Moment bounds for a dimer of corner-sharing t₂g ions with seven electrons

The cluster has six orbitals and seven electrons, with model parameters in eV:
- ions A and B: orbitals xz, yz and xy at ε = 0, with yz and xy raised by 0.5; U = 1.5, J = 0.3
Each atom has Σ εᵢnᵢ + U Σ nᵢ↑nᵢ↓, plus Kanamori's (U − 5J/2)nᵢnⱼ − 2J Sᵢ·Sⱼ + J(c†ᵢ↑c†ᵢ↓cⱼ↓cⱼ↑ + h.c.) for each pair of its orbitals. The hopping −t Σσ (c†ᵢσ cⱼσ + h.c.) has t = 0.2 for A(xz)–B(xz) and A(yz)–B(yz).

E(S) is this finite model's lowest energy with total spin S, measured from 8.9 eV, the rounded minimum without hopping. Do high-degree operators on single atoms or bilinears between atoms give the better lower bound?

Bounds are rounded outwards (lower ones down, upper ones up, after a tiny safety margin that can shift even round values). Gaps and percentages come from the printed numbers, and those marked ≤ are rounded up.

Writing n(s) for n electrons with spin s, the interacting atoms have these lowest energies at and near their fillings:
- A and B: 2(0) at 1.374; 2(1) at 1.1; 3(1/2) at 3.417; 3(3/2) at 2.8; 4(0) at 6.7; 4(1) at 6.1; 5(1/2) at 10.5

Without hopping, a lowest state has 3(3/2) on A and 4(1) on B, at 2.8 + 6.1. With it, numerical eigenvectors give E(1/2) ≤ −0.16750, E(3/2) ≤ −0.19889 and E(5/2) ≤ −0.19999. For certified lower bounds we minimize ⟨H⟩ over symmetric moments that make ⟨X†Y⟩ positive semidefinite for X and Y in one list for the whole cluster, in a state annihilated by Σnᵢ − 7, by the total Sᶻ − S and S⁺, and by operators that lead to an impossible sector. The list always has 1, c, c† and the bilinears within each atom.

One route adds the bilinears between atoms, which gives the D, Q and G conditions. The other makes each interacting atom's density matrix positive, and adds the spin-½ parts of its cubic operators c†cc and quintic ones c†c†ccc, with adjoints, in which just one orbital, a hopping one, appears an odd number of times. For example, with A's orbitals numbered in order, the commutator of c₁↑ with that atom's energy is 1.5n₁↓c₁↑ + 0.6n₂↑c₁↑ + 0.9n₂↓c₁↑ − 0.3S⁻₂c₁↓ + 0.3c†₁↓c₂↓c₂↑ + 0.6n₃↑c₁↑ + 0.9n₃↓c₁↑ − 0.3S⁻₃c₁↓ + 0.3c†₁↓c₃↓c₃↑. Spin dressing adds Sᶻc↑ + S⁻c↓, with an ion's spin and another atom's hopping electron.

constraints | moments for each S | seconds | E(1/2) ≥ | E(3/2) ≥ | E(5/2) ≥ | gap/|E(3/2)|
atomic density matrices | 138, 138, 138 | 0.5 | −0.601 | −0.461 | −0.20001 | 132%
those + cubic | 278, 278, 278 | 1.5 | −0.279 | −0.2585 | −0.20001 | 30%
those + cubic + quintic | 1646, 1646, 1646 | 48 | −0.269 | −0.2490 | −0.20001 | 25%
DQG | 114, 114, 114 | 0.6 | −0.2191 | −0.2076 | −0.20001 | 4.4%
DQG + atomic density matrices | 174, 174, 174 | 1.4 | −0.1939 | −0.2038 | −0.20001 | 2.5%
both routes | 1654, 1654, 1654 | 55 | −0.1714 | −0.19890 | −0.20001 | ≤0.01%
both + spin dressing | 1807, 1807, 1807 | 68 | −0.1692 | −0.19890 | −0.20001 | ≤0.01%

For the quartet, which hopping takes down to −0.199 eV, the atomic route leaves 5.8 times the gap that DQG does. The trial states put the quartet 1.1 meV above the sextet, and the table proves at least 1.09 meV. These are some uncertified optimal moments for S = 3/2, each rounded on its own, where a hop is Σσ (c†c + h.c.).

mean of | first row | with cubic | DQG | last row | trial state, symmetrized
electrons in A(xz) | 1.500 | 1.486 | 1.494 | 1.500 | 1.500
electrons in A(yz) | 1.000 | 1.014 | 1.005 | 1.000 | 1.000
electrons in A(xy) | 1.000 | 1.000 | 1.001 | 1.000 | 1.000
spin squared on A | 2.791 | 2.810 | 2.764 | 2.795 | 2.795
hop A(xz)–B(xz) | 1.000 | 1.025 | 0.769 | 0.842 | 0.842
hop A(yz)–B(yz) | 1.555 | 0.568 | 0.550 | 0.484 | 0.484
spin product of A and B | −0.916 | −0.935 | −0.889 | −0.920 | −0.920

Scaling every hopping changes the comparison as follows, leaving out S = 5/2 (within 1 meV throughout).

S | factor | E(S) ≤ | with cubic | gap | DQG | gap
1/2 | 0.25 | −0.0232 | −0.0552 | 138% | −0.0898 | 287%
1/2 | 0.5 | −0.0593 | −0.1206 | 103% | −0.1156 | 95%
1/2 | 2 | −0.5004 | −0.695 | 39% | −0.5598 | 12%
1/2 | 4 | −1.4335 | −1.737 | 21% | −1.5005 | 4.7%
3/2 | 0.25 | −0.0374 | −0.0535 | 43% | −0.0789 | 111%
3/2 | 0.5 | −0.0830 | −0.1142 | 38% | −0.1047 | 26%
3/2 | 2 | −0.5310 | −0.6268 | 18% | −0.5403 | 1.8%
3/2 | 4 | −1.4883 | −1.5697 | 5.5% | −1.4932 | 0.33%